A moment bootstrap for the infinite-U Hubbard model on the triangular lattice at n = 3/5

Spin-½ electrons move on an infinite two-dimensional lattice, and the operators c are projected so that no site is doubly occupied. The bond vectors, in the lattice basis, are (1,0), (0,1), (1,1). Each site has six bonds.

  H = −Σ_bonds t T_ij,

with T_ij = Σ_σ (c†_iσ c_jσ + h.c.) and n_i = n_i↑ + n_i↓. Here t = −1. There are n = 3/5 electrons per site, and e is the ground-state energy per site. Which families of operators raise the lower bound on e most?

Bounds on e are rounded outwards (lower ones down, upper ones up), and a tiny safety margin can shift even round values. Gaps and percentages come from the rounded bounds.

For any operators O_a, the matrix ⟨O_a† O_b⟩ is positive semidefinite. The expectation values (moments) of a ground state averaged over the symmetries of H obey this. So the least energy of all symmetric moments that do, and that have the given density, is a lower bound, which a sum of squares certifies. Sites are named by position, so 10 is the site at (1,0). The equation of motion
  [c↑(11), H] = [c↑(00) + c↑(01) + c↑(10) + c↑(12) + c↑(21) + c↑(22)] − 0.5 n(11) [c↑(00) + c↑(01) + c↑(10) + c↑(12) + c↑(21) + c↑(22)] + (S(11)·σ [c(00) + c(01) + c(10) + c(12) + c(21) + c(22)])↑
suggests which O to try, with S_i the spin at i and σ the Pauli matrices.

Positive density matrices on single bonds, kept throughout, give e ≥ −2.4001. At that optimum the amplitudes g = ⟨c†_i↑ c_j↑⟩ around a site have Σg² = 6 × 0.200² ≈ 0.240, above Pauli's limit ⟨n↑⟩(1 − ⟨n↑⟩) = 0.300 × 0.700 ≈ 0.210. Operators are taken from windows: those of radius 0 to 2, counted in bonds, around the sites 00 01 10 11 hold 4, 14 and 30 sites. Taking as O every c_i and c†_i in the largest window gives −1.3247. That optimum has Σg² = 6 × 0.110² ≈ 0.073. The site is empty, spin up or spin down with probabilities 0.400, 0.300 and 0.300, and Cauchy–Schwarz limits Σg² to 0.400 × 0.300 ≈ 0.120. With windows of radius 0, 1 and 2 this bound is −1.7430, −1.3821 and −1.3247.

Upper bounds come from trial states. Uncorrelated sites, filled at random, have energy 0. A Fermi sea with one fixed spin direction on each site (a net spin of 0.30 per site) gives e ≤ −1.0324. Separate strips holding 5/6 of the bonds, in matrix-product states of bond dimension 50, give e ≤ −0.9160. A gap is the distance from a lower bound to −1.0324, relative to the energy 1.0324 gained over the uncorrelated sites.

Each round now tries every remaining family and keeps the best. One-site operators fill the window of radius 2, and the others that of radius 1, which has 29 bonds. Here a pair i, j is a bond; l is two bonds from i; ñ_i = n_i − 2/3. Adjoints and all spin components are included. The 5-site ρ is the density matrix of the sites 00 01 02 11 12. Trials above a size limit were skipped. Each entry is the rise of the rounded lower bound, in percent of the distance 0.2923 from −1.3247 to the upper bound, and 0 stands for anything under 0.05.
family | new moments at first | round 1 | round 2 | round 3 | round 4
{n_i, S_i, c†_i c_j} | 151 | 13.6 | 3.4 | 6.8 | 0.3
c_i c_j | 46 | 0 | 2.6 | 2.8 | 0
ñ_i c_j | 109 | 25.2 | 6.8 | 9.1 | kept
S_i c_j | 175 | 51.9 | kept | kept | kept
S_i S_j | 64 | 0 | 0 | 0 | 0
ñ_i ñ_j | 25 | 0 | 0 | 0 | 0
c†_i c_l | 155 | 0 | 0 | 0 | 0
ñ_i c_l | 196 | 1.7 | 1.2 | 5.2 | not tried
S_i c_l | 322 | 9.7 | 7.0 | kept | kept
5-site ρ | 263 | 0 | 6.3 | 6.6 | 0.6
Once S_i c_j is in, the gain from 5-site ρ grows from 0% to 6.3%. Once S_i c_l is in, the gain from ñ_i c_l grows from 1.2% to 5.2%. Most of what ñ_i c_j offered in round 1 is also supplied by S_i c_j. Most of what {n_i, S_i, c†_i c_j} offered in round 1 is also supplied by S_i c_j.

In the ladder each row adds to those above it. The last columns are some uncertified means at one optimum. Sums and limits use their unrounded values.
added | moments | largest matrix | seconds for this solve alone | lower bound | gap | T_ij | S_i·S_j | Σg² | its Cauchy–Schwarz limit
bonds only | 4 | 2 | <0.1 | −2.4001 | 132% | −0.800 | −0.037 | 0.240 | 0.120
c_i | 17 | 30 | <0.1 | −1.3247 | 28% | −0.442 | −0.076 | 0.073 | 0.120
S_i c_j | 192 | 88 | 0.4 | −1.1731 | 14% | −0.391 | 0.059 | 0.057 | 0.120
S_i c_l | 741 | 158 | 6 | −1.1527 | 12% | −0.384 | 0.045 | 0.055 | 0.120
ñ_i c_j | 1088 | 216 | 11 | −1.1260 | 9.1% | −0.375 | 0.055 | 0.053 | 0.120
5-site ρ | 1266 | 216 | 10 | −1.1243 | 8.9% | −0.375 | 0.054 | 0.053 | 0.120

From the bound −1.1243 after round 4, leaving out c_i costs 0.1541; S_i c_j costs 0.0994; S_i c_l costs 0.0232; ñ_i c_j costs 0.0092; 5-site ρ costs 0.0017.

Result: −1.1243 ≤ e ≤ −1.0324, a gap of 8.9%.